Two qubits with YY coupling, and two modes with transverse coupling

With Pauli matrices X, Y, Z and untruncated oscillators a and b, in units of a's quantum,
H = Z₁ + 2Z₂ + 0.25Y₁Y₂ + a†a + 1.5b†b + 0.3(X₁ + X₂)(a + a†) + 0.3X₂(b + b†).
Bound the ground energy E from below, by sums of squares and by constraints on the ground state's moments.

Bounds are rounded outwards (lower ones down, upper ones up). Gaps and percentages come from the printed numbers.

H is real and commutes with Z₁Z₂(−1)^(a†a + b†b). A Ritz state with up to 6 quanta gives E ≤ −3.07889180, which is S ≈ 0.0685 below the uncoupled level at −3.0104. Dropping the squares A†A with A = 0.3(X₁ + X₂) + a and 1.5A†A with A = 0.2X₂ + b leaves −0.24 + Z₁ + 2Z₂ − 0.18X₁X₂ + 0.25Y₁Y₂, so E ≥ −3.2707, a gap of 2.8 S.

Any other squares A†A may be dropped too, if what remains acts on the qubits alone. Letting A combine a, a†, b, b† and qubit operators of the same symmetry gives −3.07971, closing 99.6% of that gap. No single further pair of terms, a Pauli operator times a lowering and a raising operator, gains much.

Pruned and rounded, such a certificate is H = R + Σ Qᵢⱼvᵢ†vⱼ, with Q positive semidefinite and given by its lower triangle:
v = (X₁, iY₁, X₂, iY₂, a, a†, b, b†),
Q = [0.522; −0.5, 0.498; 0, −0.083, 1.021; −0.039, 0.125, −1, 0.992; 0.201, −0.112, 0.178, −0.133, 0.961; 0.099, −0.112, 0.122, −0.133, 0, 0.039; −0.001, −0.012, 0.192, −0.108, −0.015, −0.003, 1.487; 0.001, −0.012, 0.108, −0.108, 0.003, 0.015, 0, 0.013].
Expanding reproduces H's terms with oscillators, for example:
X₁a: 0.201 + 0.099 = 0.3
X₂a: 0.178 + 0.122 = 0.3
X₂b: 0.192 + 0.108 = 0.3
a†a: 0.961 + 0.039 = 1
b†b: 1.487 + 0.013 = 1.5
iY₁a: 0.112 − 0.112 = 0
iY₂a: 0.133 − 0.133 = 0
X₁b: −0.001 + 0.001 = 0
iY₁b: 0.012 − 0.012 = 0
iY₂b: 0.108 − 0.108 = 0
What remains is R = −3.085, so E ≥ −3.085. This short version closes 97% of the first gap.

Allowing every A that is linear in the oscillators is the same as minimizing ⟨H⟩ over moments of degree 2 with all ⟨A†A⟩ ≥ 0, and gives −3.0788938. An eigenstate also has ⟨[H, O]⟩ = 0.
A ground state has ⟨O†[H, O]⟩ ≥ 0 as well, since O cannot lower its energy. The cases that limit the fourth moments are
O = a²: ⟨0.6(X₁a†²a + X₂a†²a) + 2a†²a²⟩ ≤ 0.
O = ab: ⟨0.3(X₂a†b†a + X₁a†b†b + X₂a†b†b) + 2.5a†b†ab⟩ ≤ 0.
O = b²: ⟨0.6X₂b†²b + 3b†²b²⟩ ≤ 0.

In the table O runs over the products whose commutator fits the degree, and ⟨Oᵢ†[H, Oⱼ]⟩ is a positive matrix.
constraints | moments | lower bound | gap/S | time
degree 2: squares | 65 | −3.0788938 | 2.9e-5 | 10 ms
and [H, O] | 65 | −3.07889251 | 1.0e-5 | 20 ms
and O†[H, O] | 65 | −3.07889249 | 1.0e-5 | 50 ms
degree 4: squares alone | 291 | −3.0788938 | 2.9e-5 | 0.1 s
and O†[H, O] for O = a², ab, b² | 291 | −3.07889183 | 4.4e-7 | 0.2 s
and [H, O] | 291 | −3.07889182 | 2.9e-7 | 0.2 s
and O†[H, O] | 291 | −3.07889182* | 2.9e-7 | 0.5 s
*Proved, but the solver was too inaccurate to tell whether these constraints give more.
Squares of degree 4 alone gain nothing, as their quartic terms cannot cancel. The solver's residuals are bounded with the ground state's ‖aᵏψ‖ ≤ 0.6ᵏ and ‖bᵏψ‖ ≤ 0.2ᵏ, which follow from taking those powers for O. Maximizing ⟨H⟩ under the last row's constraints gives E ≤ −3.0788918 with no trial state.

With ⟨H⟩ held below the Ritz bound, the sixth row encloses these moments of the equal mixture of ground states:
moment | first row's optimum (uncertified) | proved
⟨Z₁⟩ | −0.973 | [−0.9735, −0.9734]
⟨Z₂⟩ | −0.981 | [−0.9814, −0.9813]
⟨Y₁Y₂⟩ | −0.085 | [−0.0848, −0.0847]
⟨X₁a⟩ | −0.112 | [−0.1125, −0.1124]
⟨X₂a⟩ | −0.072 | [−0.0716, −0.0715]
⟨X₂b⟩ | −0.057 | [−0.0568, −0.0567]
⟨a²⟩ | 0.055 | [0.0552, 0.0553]
⟨a†a⟩ | 0.018 | [0.0178, 0.0179]
⟨b†b⟩ | 0.003 | [0.0034, 0.0035]